Casimir inequalities for the spin-(½, 1, ½) Heisenberg three-leg ladder

Each cell n ∈ ℤ has spins aₙ, bₙ and cₙ of lengths ½, 1 and ½ (ħ = 1), and

H = Σₙ [aₙ·aₙ₊₁ + bₙ·bₙ₊₁ + cₙ·cₙ₊₁ − aₙ·bₙ − bₙ·cₙ].

Bound the ground-state energy per cell, e, in exact rationals by adding angular momenta.

Bounds and percentage ranges are rounded outwards (lower ends down, upper ends up). The gap and percentages come from the printed bounds.

Averaged over n, let x = ⟨aₙ·aₙ₊₁ + cₙ·cₙ₊₁⟩/2, y = ⟨bₙ·bₙ₊₁⟩ and z = ⟨aₙ·bₙ + bₙ·cₙ⟩/2, so that e = 2x + y − 2z. A block here is two groups of spins, with one coupling inside each and one between them. The pairs in a group of total length A add up to [A(A + 1) − Σs(s + 1)]/2, and groups of lengths A ≥ B have a scalar product in [−B(A + 1), AB]. A block's lowest level, averaged over its images under the lattice's symmetries, is a linear inequality on the means, and a linear program combines these.

Single bonds give x ≥ −3/4, y ≥ −2 and z ≤ 1/2, so e ≥ −3/2 − 2 − 1 = −9/2 = −4.5.

Blocks of three spins:
- a₂·(a₁ + a₃) ≥ −½×(1 + 1), so x ≥ −1/2 (the last optimum had −3/4).
- b₂·(b₁ + b₃) ≥ −1×(2 + 1), so y ≥ −3/2 (was −2).
Then e = 2x + y − 2z ≥ −1 − 3/2 − 1 = −7/2 = −3.5. An optimal point is x = −1/2, y = −3/2, z = 1/2. Such blocks of four, five or six gain nothing in x, y and z alone.

All two-group blocks of up to six among seven consecutive spins (ordered a₁, b₁, c₁, a₂, …), with 10 unknowns, stay at −7/2.

From above, take products of blocks in which two groups at full length are coupled to their least total spin. The projection theorem gives the moments, and a bond between blocks has their product. Periods of 1, 2 and 3 cells were searched.
- Single spins, repeated every two cells: point a₁, b₁, c₁ up and a₂, b₂, c₂ down. Then x = −1/4, y = −1 and z = 1/2, so e ≤ −5/2 = −2.5.
- Pairs: nothing lower was found.
- Up to five spins: nothing lower was found.

Numerically, locally translation-invariant density matrices on 9 spins certify e ≥ −3.094 (0.5 s for the best cluster tried), and a matrix-product state of bond dimension 32 certifies e ≤ −2.975 (2 s). The gap between the rational bounds −7/2 and −5/2 is 1.00, about 34% of |e| ≈ 2.975. By the numerical bounds, the rational lower bound's own error is 40 to 53% of that gap.

The matrix-product state has x = −0.390, y = −1.308 and z = 0.444 (uncertified). Its excess over −7/2 is the sum of each inequality's slack times its multiplier:

inequality | slack | multiplier | product
x ≥ −1/2 | 0.110 | 2 | 0.220
y ≥ −3/2 | 0.192 | 1 | 0.192
z ≤ 1/2 | 0.056 | 2 | 0.112

These products, from the rounded means, add up to 0.524.